Ground-state phase diagram of the hard-core lattice gas on the square lattice

The infinite square lattice consists of the integer points (x, y), with metric R² = x² + y². Each site has an occupation n = 0 or 1, and H = Σ V nᵢnⱼ − Σ μ nᵢ, counting each pair once, with couplings labelled by symmetry class. No two particles may form a pair of class 1, 2, 3, 4, 5 or 6.

class | R² | example | pairs per site
1 | 1 | (0,0) to (1,0) | 2
2 | 2 | (0,0) to (1,1) | 2
3 | 4 | (0,0) to (2,0) | 2
4 | 5 | (0,0) to (2,1) | 4
5 | 8 | (0,0) to (2,2) | 2
6 | 9 | (0,0) to (3,0) | 2
7 | 10 | (0,0) to (3,1) | 4
8 | 13 | (0,0) to (3,2) | 4
9 | 16 | (−3,0) to (1,0) | 2

Bound the ground-state energy per site, E₀, for all real V₇, V₈, V₉ and μ.

With spatial averages θ = ⟨n⟩ and P = ⟨nᵢnⱼ⟩, the energy per site is E = −μθ + 4V₇P₇ + 4V₈P₈ + 2V₉P₉. An inequality that holds in every state of a small cluster can be averaged over all the cluster's symmetry images. That makes it a linear constraint on these moments in any configuration, periodic or not. Below, a, b, c, … are the values on a cluster's sites, in order, and brackets give the classes of their pairs.

On the 5-site cluster a (1,0), b (2,0), c (0,1), d (0,2), e (3,3) [ab, ac, ad, bc, bd, cd excluded; be, de in class 7; ae, ce in 8], L₁ = ⟨e(1−a)(1−b)(1−c)(1−d)⟩ = θ − 2P₇ − 2P₈ ≥ 0.
On the 5-site cluster a (0,−1), b (−3,0), c (1,0), d (0,1), e (0,2) [ac, ad, ae, cd, ce, de excluded; ab, bd in 7; be in 8; bc in 9], L₂ = ⟨b(1−a)(1−c)(1−d)(1−e)⟩ = θ − 2P₇ − P₈ − P₉ ≥ 0.
On a (0,−1), b (1,−1), c (2,−1), d (−1,0), e (0,0), f (1,0), g (2,0), k (−1,1), l (0,1), m (1,1), o (2,1), p (0,2), r (1,2), s (2,2) [79 pairs excluded; ar, bp, bs, cd, cr, do, gk, ks in 7; as, ck, cp, ds in 8], the integer N = a+b+c+d+e+f+g+k+l+m+o+p+r+s has ⟨N⟩ = 14θ and ⟨N²⟩ = 14θ + 16P₇ + 8P₈, so (N−1)(N−2) ≥ 0 gives L₃ = 1 − 14θ + 8P₇ + 4P₈ ≥ 0.
On a (0,−1), b (1,−1), c (2,−1), d (−1,0), e (0,0), f (1,0), g (2,0), k (3,0), l (−1,1), m (0,1), o (1,1), p (2,1), r (3,1), s (0,2), t (1,2), u (2,2), v (1,3), add these lines, whose means follow the arrows:
  v − (a + b + c + d + e + f + g + k + l + m + o + p + r + s + t + u) → −15θ
  ak + at + bs + bu + cd + ct + dp + er + gl + km + lu + rs − (ev + gv) → 10P₇
  ar + au + cl + cs + du + ks → 6P₈
  dk + lr − bv → P₉
  dr + kl − (av + cv) → 0, in a further class 10, with R² = 17
Over 50 allowed states the least sum is −1, so L₄ = 1 − 15θ + 10P₇ + 6P₈ + P₉ ≥ 0.
On the sites of L₄, add:
  v − (a + b + c + d + e + f + g + k + l + m + o + p + r + s + t + u) → −15θ
  2(ak + cd) + at + bs + bu + ct + dp + er + gl + km + lu + rs − (ev + gv) → 12P₇
  ar + au + cl + cs + du + ks − (dv + kv) → 4P₈
  2dk + lr − bv → 2P₉
  dr + kl − (av + cv) → 0, in class 10
Over 50 allowed states the least sum is −1, so L₅ = 1 − 15θ + 12P₇ + 4P₈ + 2P₉ ≥ 0.
On a (−1,−1), b (0,−1), c (1,−1), d (2,−1), e (−1,0), f (0,0), g (1,0), k (2,0), l (3,0), m (−1,1), o (0,1), p (1,1), r (2,1), s (−1,2), t (0,2), u (1,2), v (2,2), w (0,3), add:
  l + w − 2(a + b + c + d + e + f + g + k + m + o + p + r + s + t + u + v) → −30θ
  3(bl + ew) + 2(ak + at + bs + bu + ct + cv + de + du + er + km + mv + rs) − (gw + lo) → 28P₇
  2(ar + au + bv + cs + dm + dt + ev + ks) − (kw + lt) → 14P₈
  −(bw + el) → −2P₉
  al + aw − (cw + lm) → 0, in class 10
  2(av + ds) − 4lw → 0, in a further class 11, with R² = 18
Over 63 allowed states the least sum is −2, so L₆ = 1 − 15θ + 14P₇ + 7P₈ − P₉ ≥ 0.
On a (0,−1), b (1,−1), c (2,−1), d (−1,0), e (0,0), f (1,0), g (2,0), k (3,0), l (−1,1), m (0,1), o (1,1), p (2,1), r (3,1), s (−1,2), t (0,2), u (1,2), v (2,2), w (0,3), β (1,3), add:
  −(k + w) − 2(c + s) − 3(a + b + d + e + f + g + l + m + o + p + t + u + v) → −45θ
  3(au + bt + bv + dp + gl + lv) + 2(ak + as + cd + cu + dw + ps) + fw + km → 32P₇
  3(av + dv) + 2(bs + cl + ct + gs) + ar + dβ + gw + kt − (kβ + rw) → 16P₈
  aw + dk → 2P₉
  bw + kl − (cβ + rs) → 0, in class 10
  cs − kw → 0, in class 11
Over 74 allowed states the least sum is −3, so L₇ = 3 − 45θ + 32P₇ + 16P₈ + 2P₉ ≥ 0.

These, with the obvious P₇ ≥ 0, P₈ ≥ 0 and P₉ ≥ 0, enclose a polytope with 8 vertices. As E is linear, its least value at a vertex bounds E₀ from below.

vertex | k with Lₖ = 0 | θ | P₇ | P₈ | P₉ | E
I | 1, 2 | 0 | 0 | 0 | 0 | 0
II | 1, 2, 3, 4 | 1/10 | 1/20 | 0 | 0 | (2V₇ − μ)/10
III | 1, 3, 4, 5, 7 | 1/11 | 1/44 | 1/44 | 0 | (V₇ + V₈ − μ)/11
IV | 2, 3, 4, 6, 7 | 1/12 | 1/48 | 0 | 1/24 | (V₇ + V₉ − μ)/12
V | 1, 2, 3, 5, 6, 7 | 1/12 | 0 | 1/24 | 1/24 | (2V₈ + V₉ − μ)/12
VI | 1, 5 | 1/13 | 0 | 1/26 | 0 | (2V₈ − μ)/13
VII | 4, 5, 6, 7 | 1/15 | 0 | 0 | 0 | −μ/15
VIII | 2, 6 | 1/16 | 0 | 0 | 1/16 | (2V₉ − μ)/16

Periodic structures realize these:
I: the empty lattice.
II: particles only where 3x − y ≡ 0 mod 10 (10-site √10×√10 cell).
III: particles only where 3x − y ≡ 0 mod 11 (11-site cell).
IV: particles only where 3x − y ≡ 0 mod 12 (12-site cell).
V: particles only where 3x + 2y ≡ 0 mod 12 (12-site cell).
VI: particles only where 3x + 2y ≡ 0 mod 13 (13-site √13×√13 cell).
VII: particles only where 4x − y ≡ 0 mod 15 (15-site cell).
VIII: particles only at (0,0), with periods (4,0), (0,4) (16-site 4×4 cell).

As all 8 are realized, the bound is always exact. A realized vertex is a ground state wherever no adjacent vertex (in brackets) is lower, for example:
VI: μ ≥ 2V₈ (I), 13V₇ ≥ 9V₈ + 2μ (III), 2V₈ + 13V₉ ≥ μ (V), μ ≥ 15V₈ (VII).
VII: μ ≥ 0 (I), 6V₇ ≥ μ (II), 15V₇ + 15V₈ ≥ 4μ (III), 5V₇ + 5V₉ ≥ μ (IV), 10V₈ + 5V₉ ≥ μ (V), 15V₈ ≥ μ (VI), 30V₉ + μ ≥ 0 (VIII).
VIII: μ ≥ 2V₉ (I), 4V₇ ≥ 2V₉ + μ (IV), 8V₈ ≥ 2V₉ + μ (V), 30V₉ + μ ≤ 0 (VII).

The last table starts from the box in which each moment has its own range, and admits the Lₖ by cluster size. It counts the region's vertices and those that a structure realizes. The searches whose results were kept took 1 s, with candidate clusters and inequalities already listed.

inequalities | vertices | realized | relative volume
none | 16 | 1 | 1590000
up to 5 sites | 6 | 1 | 24800
up to 14 sites | 6 | 3 | 1.11
up to 17 sites | 8 | 6 | 1.05
up to 18 sites | 9 | 8 | 1.004
up to 19 sites | 8 | 8 | 1.000